Temple and Schur bounds for Fe₅ as a 5-site fragment of the triangular lattice

All 5 sites are Fe³⁺ (s = 5/2). H = Σ J Sᵢ·Sⱼ over 6 bonds (model values, cm⁻¹):
J = 22 on 3–4
J = 10 on 2–3, 2–4, 3–5, 4–5
J = 9 on 1–2
Bound E(S), the lowest energy of total spin S, and find the ground state's spin.

Bounds are rounded outwards (lower ones down, upper ones up), and the squared elements w and the terms of Schur's sum are rounded up. Errors and differences come from the printed numbers.

With S(…) summing spins, H is H₀ = 22 S₃·S₄ + 10 S(2,5)·S(3,4) plus V = 9 S₁·S₂. If S(2,5), S(3,4) and S(2,3,4,5) have spins a, b and c, H₀ has Kambe's levels ε = −5 a(a+1) + 6 b(b+1) + 5 c(c+1) − 192.5. Also 9 S₁·S₂ ≥ −9×(5/2)×(5/2 + 1) = −78.75.

By Weyl, a sector's nth level is at least its nth ε − 78.75; ρ is this bound for n = 2. Its first Kambe state has ⟨H⟩ = η ≥ E, where each bond of V adds J × projection factors × the dot product of the groups it joins. V's squared elements w to other states follow from 6j symbols, and only nonzero ones are listed. Temple gives E ≥ η − Σw/(ρ − η) if η < ρ. The Schur complement gives E ≥ L if L < ρ and Σ w/(ε − 78.75 − L) ≤ η − L.

S = 1/2, 45 multiplets: (a, b, c) = (5, 2, 3) at ε = −246.5, (5, 3, 2) at −240.5, (4, 2, 2) at −226.5, (4, 1, 3) at −220.5, …
  η = −246.5 + 9×(3/4)×(−10) = −314, and ρ = −319.25.
  To (4, 2, 2) at −226.5: w = 9²×275/432 < 51.57
  To (4, 2, 3) at −196.5: w = 9²×275/216 < 103.2
  Temple fails, as η ≥ ρ.
  Schur: L = −319.85 works, as 51.57/14.6 + 103.2/44.6 ≤ 3.533 + 2.314 = 5.847 ≤ 5.85.

S = 3/2, 84 multiplets: (a, b, c) = (5, 2, 3) at ε = −246.5, (5, 3, 2) at −240.5, (5, 1, 4) at −230.5, (4, 2, 2) at −226.5, …
  η = −246.5 + 9×(3/4)×(−17/2) = −303.875, and ρ = −319.25.
  To (4, 2, 2) at −226.5: w = 9²×440/189 < 188.6
  To (5, 2, 4) at −206.5: w = 9²×45/64 < 56.96
  To (4, 2, 3) at −196.5: w = 9²×3179/3456 < 74.51
  To (4, 2, 4) at −156.5: w = 9²×5/896 < 0.4521
  Temple fails, as η ≥ ρ.
  Schur: L = −319.99 works, as 188.6/14.74 + 56.96/34.74 + 74.51/44.74 + 0.4521/84.74 ≤ 12.796 + 1.64 + 1.666 + 0.006 = 16.108 ≤ 16.115.

S = 5/2, 111 multiplets: (a, b, c) = (5, 2, 3) at ε = −246.5, (5, 3, 2) at −240.5, (5, 1, 4) at −230.5, (4, 2, 2) at −226.5, …
  η = −246.5 + 9×(3/4)×(−6) = −287, and ρ = −319.25.
  To (4, 2, 2) at −226.5: w = 9²×495/112 < 358
  To (5, 2, 4) at −206.5: w = 9²×5/3 = 135
  To (4, 2, 3) at −196.5: w = 9²×11/24 = 37.125
  To (4, 2, 4) at −156.5: w = 9²×5/378 < 1.072
  Temple fails, as η ≥ ρ.
  Schur: L = −319.26 works, as 358/14.01 + 135/34.01 + 37.125/44.01 + 1.072/84.01 ≤ 25.554 + 3.97 + 0.844 + 0.013 = 30.381 ≤ 32.26. Only L < ρ stops L from rising, although V doesn't couple the first state to the second.

S = 7/2, 120 multiplets: (a, b, c) = (5, 2, 3) at ε = −246.5, (5, 3, 2) at −240.5, (5, 1, 4) at −230.5, (4, 2, 2) at −226.5, …
  η = −246.5 + 9×(3/4)×(−5/2) = −263.375, and ρ = −319.25.
  To (4, 2, 2) at −226.5: w = 9²×1100/189 < 471.5
  To (5, 2, 4) at −206.5: w = 9²×165/64 < 208.9
  To (4, 2, 3) at −196.5: w = 9²×275/3456 < 6.446
  To (4, 2, 4) at −156.5: w = 9²×55/2688 < 1.658
  Temple fails, as η ≥ ρ.
  Schur: L = −319.26 works, as 471.5/14.01 + 208.9/34.01 + 6.446/44.01 + 1.658/84.01 ≤ 33.655 + 6.143 + 0.147 + 0.02 = 39.965 ≤ 55.885. Only L < ρ stops L from rising, although V doesn't couple the first state to the second.

Diagonalization certifies −316.793 ≤ E(1/2) ≤ −316.792. Errors from that upper end, relative to η − E ≈ −314 + 316.792 = 2.792, with Schur and Ritz keeping the lowest Kambe states exactly:
  Weyl: ≥ −325.25 (303%)
  1 to 2 states: ≥ −319.85 (110%), ≤ −314 (100%)
  3 to 6 states: ≥ −317.54 (27%), ≤ −315.41 (49%)
  10 states: ≥ −317.02 (8.2%), ≤ −316.55 (8.7%)
  17 states: ≥ −316.816 (0.86%), ≤ −316.746 (1.6%)
Second-order perturbation theory, −314 − 51.57/20 − 103.2/50 ≈ −318.64, is too low by 66% of η − E.

For other spins Weyl gives E(9/2) ≥ −325.25 from (5, 2, 3), E(11/2) ≥ −325.25 from (5, 2, 3), E(13/2) ≥ −309.25 from (5, 1, 4), and no less for the rest. Schur improves that to E(9/2) ≥ −319.26 and E(11/2) ≥ −309.26. That leaves S = 1/2, 3/2, 5/2, 7/2 and 9/2 open. With every sector diagonalized, E(1/2) ≤ −316.792 and any other spin has E ≥ −310.749, so 1/2 is lowest, by at least 6.043 cm⁻¹.